A particle on a graph of five sites and five bonds with three leads

A particle hops with amplitude −1 along the bonds 1–2, 2–3, 2–4, 3–4, 4–5, and along semi-infinite chains: one at site 1, one at site 4 and one at site 5. The graph's sites have energies ε, and the chains' sites 0. Is the bottom of the spectrum, E₀, a bound state below the band edge −2?
  (a) ε = (1, 0, 0, 0, 2)
  (b) ε = (0, 0, 2, 1, 2)
  (c) ε = (0, 1, 0, 1, 0)
  (d) ε = (0, 1, 0, 0, 0)

Bounds are rounded outwards (lower ones down, upper ones up). Percentages come from the rounded numbers as printed.

(a) No hopping is positive, so for any positive ψ, H minus the ratios Hψ/ψ is a sum of squares. The least ratio is therefore a lower bound, even if ψ is not normalizable. Let ψ change by a factor x with each step out along a chain, where the ratio is then −x − 1/x. With x = 6/11 and ψ = (8, 23, 21, 27, 7), Hψ on the graph is
  8 − 23 − 48/11 = −213/11, −8 − 21 − 27 = −56, −23 − 27 = −50, −23 − 21 − 7 − 162/11 = −723/11, 14 − 27 − 42/11 = −185/11
The least ratio is −56/23 there and −157/66 outside, so E₀ ≥ −56/23 ≥ −2.4348.

For an upper bound, take x = 1/2 and ψ = (2, 7, 6, 8, 2). A chain at site i has the amplitudes ψᵢx, ψᵢx², …, which add ψᵢ²x²/(1 − x²) to the squared norm and −2ψᵢ²x/(1 − x²) to the energy. Over the chains Σψᵢ² = 72, so ⟨H⟩ = [−2(14 + 42 + 56 + 48 + 16) + 4 + 8 − 72·(4/3)]/[157 + 72·(1/3)] = −436/181 ≤ −2.4088. As that is below −2, the particle binds.

Hence −2.4348 ≤ E₀ ≤ −2.4088, a gap of 6.4% of the trial state's binding energy (2.4088 − 2 = 0.4088). Numerically (uncertified) E₀ ≈ −2.4136, so the lower bound has 82% of the slack.

(b) With x = 9/11 and ψ = (21, 25, 11, 19, 6), Hψ is
  −25 − 189/11 = −464/11, −21 − 11 − 19 = −51, 22 − 25 − 19 = −22, 19 − 25 − 11 − 6 − 171/11 = −424/11, 12 − 19 − 54/11 = −131/11
The least ratio is −51/25 there and −202/99 outside, so E₀ ≥ −202/99 ≥ −2.0405.

For an upper bound, take x = 5/6 and ψ = (8, 9, 4, 7, 2). Over the chains Σψᵢ² = 117, so ⟨H⟩ = [−2(72 + 36 + 63 + 28 + 14) + 32 + 49 + 8 − 117·(60/11)]/[214 + 117·(25/11)] ≤ −2.0320. As that is below −2, the particle binds.

Hence −2.0405 ≤ E₀ ≤ −2.0320, a gap of 27% of the trial state's binding energy (2.032 − 2 = 0.032). Numerically E₀ ≈ −2.03293, so the lower bound has 89% of the slack.

(c) With x = 8/11 and ψ = (17, 23, 25, 29, 21), Hψ is
  −23 − 136/11 = −389/11, 23 − 17 − 25 − 29 = −48, −23 − 29 = −52, 29 − 23 − 25 − 21 − 232/11 = −672/11, −29 − 168/11 = −487/11
The least ratio is −487/231 there and −185/88 outside, so E₀ ≥ −487/231 ≥ −2.1083.

For an upper bound, take x = 3/4 and ψ = (5, 7, 8, 9, 7). Over the chains Σψᵢ² = 155, so ⟨H⟩ = [−2(35 + 56 + 63 + 72 + 63) + 49 + 81 − 155·(24/7)]/[268 + 155·(9/7)] = −6856/3271 ≤ −2.0959. As that is below −2, the particle binds.

Hence −2.1083 ≤ E₀ ≤ −2.0959, a gap of 13% of the trial state's binding energy (2.0959 − 2 = 0.0959). Numerically E₀ ≈ −2.0975, so the lower bound has 87% of the slack.

(d) With x = 4/7 and ψ = (9, 16, 18, 27, 15), Hψ is
  −16 − 36/7 = −148/7, 16 − 9 − 18 − 27 = −38, −16 − 27 = −43, −16 − 18 − 15 − 108/7 = −451/7, −27 − 60/7 = −249/7
The least ratio is −43/18 there and −65/28 outside, so E₀ ≥ −43/18 ≥ −2.3889.

For an upper bound, take x = 5/9 and ψ = (3, 5, 6, 9, 5). Over the chains Σψᵢ² = 115, so ⟨H⟩ = [−2(15 + 30 + 45 + 54 + 45) + 25 − 115·(45/28)]/[176 + 115·(25/56)] ≤ −2.3657. As that is below −2, the particle binds.

Hence −2.3889 ≤ E₀ ≤ −2.3657, a gap of 6.3% of the trial state's binding energy (2.3657 − 2 = 0.3657). Numerically E₀ ≈ −2.3676, so the lower bound has 92% of the slack.